Error bounds on the N1–N4 spin correlation in 1,4-dihydropyrazine

1,4-Dihydropyrazine, C₄H₆N₂, is the planar ring NH–CH–CH–NH–CH–CH, numbered 1 to 6 in that order. The ring atoms lie on a circle in the yz plane, with z pointing from its centre to N1 and numbers increasing from +z towards +y, and outside bonds are radial. Its bonds, and their symmetric copies, are N1–C2 = 1.41, C2–C3 = 1.35, N–H = 1.01 and C–H = 1.09 Å. Ĥ is the Coulomb Hamiltonian of 8 π electrons (36 more are frozen) in 6 orbitals: π₁² π₂² π₃² π₄² of Hartree–Fock (RHF) in cc-pVDZ, and the 2 virtual π combinations closest to the STO-3G space. Its rounded integrals define a finite-basis problem, not the continuum one. Energies are in mEh, with totals counted from E(RHF) = −263.808 Eh. The Fock levels are π₁ −551 (25% each on N1 and N4), π₂ −456 (42% each on N1 and N4), π₃ −362, π₄ −208 (25% each on N1 and N4), π₅ 277 and π₆ 390. Percentages are uncertified weights of orbitals on atoms and, below, of vectors in excitations i → a of the RHF determinant (only the largest are listed).

ψ is the lowest of 33 ¹Ag states (in D₂h), and A is the N1–N4 spin correlation, the scalar product of the π spins on the two atoms. Operators are projected on these states. Atomic orbitals are the valence STO-3G functions, projected on the active orbitals and Löwdin-orthogonalized. Enclose ⟨A⟩ in ψ from the means E, a and standard deviations σ, Δ of Ĥ, A in trial states φ: the normalized Møller–Plesset wavefunctions through a given order. A sharp floor under the second level may be used. Bounds are rounded outwards. Widths are taken from the printed bounds; other table entries, intermediate steps and diagnostics use unrounded values.

As an exception, ratios quoted in the text come from the printed numbers. Bounds on sin θ and the margin after ± are rounded up, and the worst-case cos θ down.

On the ¹Ag states, verified factorizations give A₋ = −0.75 ≤ A ≤ A₊ = 0.25. The determinant's Δ² = 0.0828² is 36% π₂² → π₆², 25% π₁ π₄ → π₆² and 13% π₂ → π₆, and its σ² = 203² is 31% π₃ π₄ → π₅ π₆, 16% π₁ π₃ → π₅ π₆ and 15% π₃² → π₅². The second ¹Ag level (55% π₄² → π₅²), rounded down, is β = 315. A verified Cholesky factorization of Ĥ − β plus a rank-one term proves that only ψ lies below it (this step needs the whole matrix, and is not timed below).

Write ψ = φ cos θ + χ sin θ, with χ ⊥ φ. Any admixture of levels above β adds to the spread of φ's energy, so (Temple, Eckart) tan θ ≤ σ/(β − E), which for order 1 is 86.98/(315 + 42.5): at worst, sin θ = 0.2365 and cos θ = 0.9716. If B ⪰ 0 has mean b in φ, Cauchy–Schwarz gives ⟨B⟩ ≥ ⟨ψ|B|φ⟩²/b ≥ (b cos θ − Δ sin θ)²/b for a positive bracket (Weinhold). Here a = −0.011 and Δ = 0.08994. For B = A + 0.75 the bracket is 0.739×0.9716 − 0.08994×0.2365 = 0.697, so ⟨A⟩ ≥ −0.75 + 0.697²/0.739 ≈ −0.10. For B = 0.25 − A the bracket is 0.261×0.9716 − 0.08994×0.2365 = 0.232, so ⟨A⟩ ≤ 0.25 − 0.232²/0.261 ≈ 0.05. Without Δ, the bound a ± (A₊ − A₋) sin θ = −0.011 ± 0.237 is 3.2 times as wide.

The same steps for each trial state, with the milliseconds taken to find it, give:
φ | dimension | ms | E | σ | a | Δ | sin θ ≤ | lower | upper
RHF | 1 | <0.1 | 0.0 | 203 | −0.009 | 0.0828 | 0.542 | −0.30 | 0.14
order 1 | 16 | <0.1 | −42.5 | 87.0 | −0.011 | 0.0899 | 0.237 | −0.10 | 0.05
order 2 | 33 | <0.1 | −50.4 | 40.6 | −0.012 | 0.0933 | 0.111 | −0.042 | 0.012
order 3 | 33 | <0.1 | −52.0 | 20.2 | −0.012 | 0.0943 | 0.0551 | −0.025 | 0.000
order 4 | 33 | <0.1 | −52.4 | 10.1 | −0.012 | 0.0944 | 0.0276 | −0.018 | −0.006
order 6 | 33 | 0.1 | −52.5 | 2.28 | −0.0119 | 0.0941 | 0.00621 | −0.0131 | −0.0107
order 8 | 33 | 0.2 | −52.5 | 0.425 | −0.01184 | 0.0939 | 0.00116 | −0.01207 | −0.01162

The RHF value, −0.009261, is first excluded by order 6, and order 8 proves that correlation in this space lowers ⟨A⟩ by 0.00235 to 0.00281. ⟨A⟩ is negative, as order 4 is the first to prove. The width at order 8 is 18% of 0.00256, the distance from RHF's −0.00926 to the uncertified true −0.01182.

Diagonalization (uncertified) gives E₀ = −52.53 and ⟨A⟩ = −0.011823, and locates the slack. For some of the trial states, the table compares the bound on sin θ that an exact E₀ would allow with the true value, and then shows what the error χ is made of and how much it changes ⟨A⟩:
φ | E − E₀ | Eckart's √((E − E₀)/(β − E₀)) | true sin θ | χ | unsigned cosine of χ and (A − a)φ | linear term, sin 2θ ⟨χ, Aφ⟩ | ⟨A⟩ − a
order 1 | 10 | 0.17 | 0.12 | 90% doubles | 0.048 | −0.0010 | −0.00088
order 2 | 2.1 | 0.077 | 0.055 | 79% doubles | 0.010 | −0.00011 | −6.1×10⁻⁵
order 3 | 0.48 | 0.037 | 0.026 | 68% doubles | 0.031 | 0.00015 | 0.00016
order 4 | 0.11 | 0.018 | 0.012 | 59% doubles | 0.077 | 0.00017 | 0.00017
order 6 | 0.0047 | 0.0036 | 0.0024 | 49% quadruples | 0.17 | 7.6×10⁻⁵ | 7.6×10⁻⁵

At order 2, the bound on sin θ is 2.0 times the truth: it allows for an error only 368 above E₀, while the root-mean-square excitation is 740.

With order 8's sin θ ≤ 0.00116, the same quantity at some other places (* averaged over equivalent places) is bounded too:
place | range | RHF | a | Δ | lower | upper
N1–C2* | [−0.375, 0.125] | −0.0248 | −0.01872 | 0.0762 | −0.01890 | −0.01854
C2–C3* | [−0.75, 0.25] | −0.3184 | −0.4333 | 0.259 | −0.4339 | −0.4326
N1–C3* | [−0.375, 0.125] | −0.0248 | −0.03295 | 0.0883 | −0.03316 | −0.03274
C2–C5* | [−0.75, 0.25] | −0.0023 | −0.0026 | 0.267 | −0.0032 | −0.0019
C2–C6* | [−0.75, 0.25] | −0.0023 | −0.0023 | 0.267 | −0.0030 | −0.0017

This proves the order C2–C3 < N1–C3 < N1–C2 < N1–N4 < {C2–C5, C2–C6}.